A particle in a polyomino of 21 squares

A · · B · ·
C D E F G H
I J K L M ·
N O P Q R ·
S T U · · ·

A to U are unit squares. Bound the lowest eigenvalue λ of the continuum −∇² in the lettered region, with ψ = 0 on its walls. Where is the coarse lower bound's slack?

Bounds are rounded outwards (lower ones down, upper ones up). Gaps come from the printed bounds.

Enlarging the region lowers λ, so the enclosing 6×5 box gives λ ≥ π²(1/36 + 1/25) ≥ 0.6689. Rounding it into a disc of the same area 21 also lowers it (Faber–Krahn), so λ ≥ 2.4048²π/21 ≥ 0.8651. Along a wall-to-wall chord of length ℓ, the kinetic energy is at least π²/ℓ² per unit probability. Summed over the axis-parallel chords through a point, 1/ℓ² is 1/36 + 1/25 = 61/900 in C; 1/25 + 1/25 = 2/25 in I and N; 1/36 + 1/16 = 13/144 in D, E and F; 1/25 + 1/16 = 41/400 in J, K, L, O, P and Q; 1/36 + 1/9 = 5/36 in G; 1/25 + 1/9 = 34/225 in M, R and S; and no less in A, B, H, T and U. So λ ≥ 61π²/900 ≥ 0.6689.

The inscribed 5×3 rectangle CDEFGIJKLMNOPQR gives λ ≤ 34π²/225 ≤ 1.492. A better trial state mixes the normalized ground states of two rectangles, each extended by zero: u₁ on CDEFGIJKLMNOPQR (5×3, level 1.492) and u₂ on CDEIJKNOPSTU (3×4, level 1.714). Where they overlap, (∫uᵢuⱼ, ∫∇uᵢ·∇uⱼ) is (0.652, 0.661) for u₁u₂. These are rounded to the safe side, and ψ = 5u₁ + 3u₂ has ∫ψ² ≥ 53.56 and ∫|∇ψ|² ≤ 72.556, so λ ≤ 1.355.

Hersch's method gives each shared edge its own number p, and adds p∫ψ² over that edge to the energy on one side and −p∫ψ² on the other, which changes nothing in total. Each square then separates into intervals with these Robin coefficients at their ends (∞ at walls), and λ is at least the lowest square's level. The table gives each interval's two coefficients and its ground state, with rounded constants and coordinates measured within the square, and adds up the exact levels, each rounded down.

square | x ends: ground state | y ends: ground state | level ≥
A | (∞, ∞): sin(πx) | (−2.96, ∞): sinh(2.94(1−y)) | 9.869 − 8.665 = 1.204
B | (∞, ∞): sin(πx) | (−2.96, ∞): sinh(2.94(1−y)) | 9.869 − 8.665 = 1.204
C | (∞, −0.62): sin(1.03x) | (−0.7, 2.96): sin(0.327(1−y) + 0.11) | 1.057 + 0.106 = 1.163
D | (0.62, −0.16): cos(0.559x − 0.84) | (−0.7, ∞): sin(0.921(1−y)) | 0.311 + 0.847 = 1.158
E | (0.16, 0.01): cos(0.403x − 0.38) | (−0.64, ∞): sin(1.00(1−y)) | 0.162 + 1.005 = 1.167
F | (−0.01, 1.03): cos(0.862x + 0.012) | (−0.55, 2.96): sin(0.654(1−y) + 0.22) | 0.743 + 0.427 = 1.170
G | (−1.03, 2.96): sinh(0.832(1−x) + 0.29) | (−0.29, ∞): sin(1.36(1−y)) | −0.693 + 1.851 = 1.158
H | (−2.96, ∞): sinh(2.94(1−x)) | (∞, ∞): sin(πy) | −8.665 + 9.869 = 1.204
I | (∞, −0.81): sin(0.741x) | (0.04, 0.7): cos(0.782y − 0.051) | 0.548 + 0.610 = 1.158
J | (0.81, −0.12): cos(0.692x − 0.86) | (0.1, 0.7): cos(0.825y − 0.12) | 0.478 + 0.679 = 1.157
K | (0.12, 0.29): cos(0.625x − 0.19) | (0.22, 0.64): cos(0.877y − 0.25) | 0.390 + 0.768 = 1.158
L | (−0.29, 0.88): sin(0.528(1−x) + 0.54) | (0.41, 0.55): cos(0.940y − 0.41) | 0.278 + 0.884 = 1.162
M | (−0.88, ∞): sin(0.593(1−x)) | (0.63, 0.29): cos(0.912y − 0.60) | 0.351 + 0.832 = 1.183
N | (∞, −0.8): sin(0.759x) | (0.81, −0.04): cos(0.763y − 0.82) | 0.576 + 0.582 = 1.158
O | (0.8, 0.01): cos(0.799x − 0.79) | (0.84, −0.1): cos(0.723y − 0.86) | 0.637 + 0.522 = 1.159
P | (−0.01, 0.71): cos(0.747x + 0.013) | (1.36, −0.22): sin(0.776y + 0.52) | 0.557 + 0.602 = 1.159
Q | (−0.71, 0.95): sinh(0.635(1−x) + 0.81) | (∞, −0.41): sin(1.26y) | −0.404 + 1.575 = 1.171
R | (−0.95, ∞): sin(0.385(1−x)) | (∞, −0.63): sin(1.02y) | 0.148 + 1.031 = 1.179
S | (∞, −0.78): sin(0.795x) | (∞, −0.81): sin(0.741y) | 0.631 + 0.548 = 1.179
T | (0.78, 0.07): cos(0.835x − 0.75) | (∞, −0.84): sin(0.682y) | 0.697 + 0.464 = 1.161
U | (−0.07, ∞): sin(1.52(1−x)) | (∞, −1.36): sinh(1.08y) | 2.325 − 1.161 = 1.164

Hence λ ≥ 1.157, set by J. Subdividing tightens this. Each row below uses the optimal p on its grid for the lower bound, and Rayleigh–Ritz with piecewise biquadratic functions for the upper one. Graded parts grow as 1:3:5:… from both ends.

parts per side | numbers p | functions | lower | upper | gap/upper | time
1 | 30 | 61 | 1.162 | 1.213 | 4.2% | 6 ms
2 equal | 144 | 289 | 1.180 | 1.208 | 2.3% | 20 ms
4 equal | 624 | 1249 | 1.192 | 1.206 | 1.2% | 40 ms
8 equal | 2592 | 5185 | 1.1989 | 1.2045 | 0.46% | 0.2 s
8 graded | 2592 | 5185 | 1.2011 | 1.2040 | 0.24% | 0.2 s
16 graded | 10560 | 21121 | 1.20305 | 1.20387 | 0.068% | 1.2 s

The certificate's 1.157 closes 86% of the gap between Faber–Krahn's 0.8651 and the upper bound 1.20387.

With undivided squares, the best p makes all 21 levels equal, and their Lagrange multipliers act as probabilities. On the best trial state the 21 inequalities have a total slack of 1.20387 − 1.162 ≈ 0.042. The shares, uncertified, are:

square | multiplier | trial probability | slack
K | 18.5% | 18.8% | 1.9%
J | 14.3% | 15.3% | 0.3%
O | 12.5% | 12.7% | 1.5%
P | 12.5% | 11.9% | 48.8%
L | 10.7% | 10.3% | 0.9%
E | 5.1% | 5.2% | 2.7%
Q | 4.1% | 3.9% | 7.5%
D | 3.6% | 3.8% | 0.6%
F | 4.2% | 3.7% | 16.6%
I | 3.0% | 3.2% | <0.1%
N | 2.7% | 2.9% | 0.1%
T | 2.5% | 2.4% | 0.8%
M | 1.9% | 1.7% | 0.8%
U | 1.5% | 1.3% | 6.8%
C | 0.9% | 0.9% | 4.8%
G | 0.8% | 0.7% | 3.3%
S | 0.6% | 0.6% | <0.1%
R | 0.5% | 0.6% | <0.1%
B | 0.1% | 0.1% | 1.6%
A | <0.1% | <0.1% | 0.6%
H | <0.1% | <0.1% | 0.4%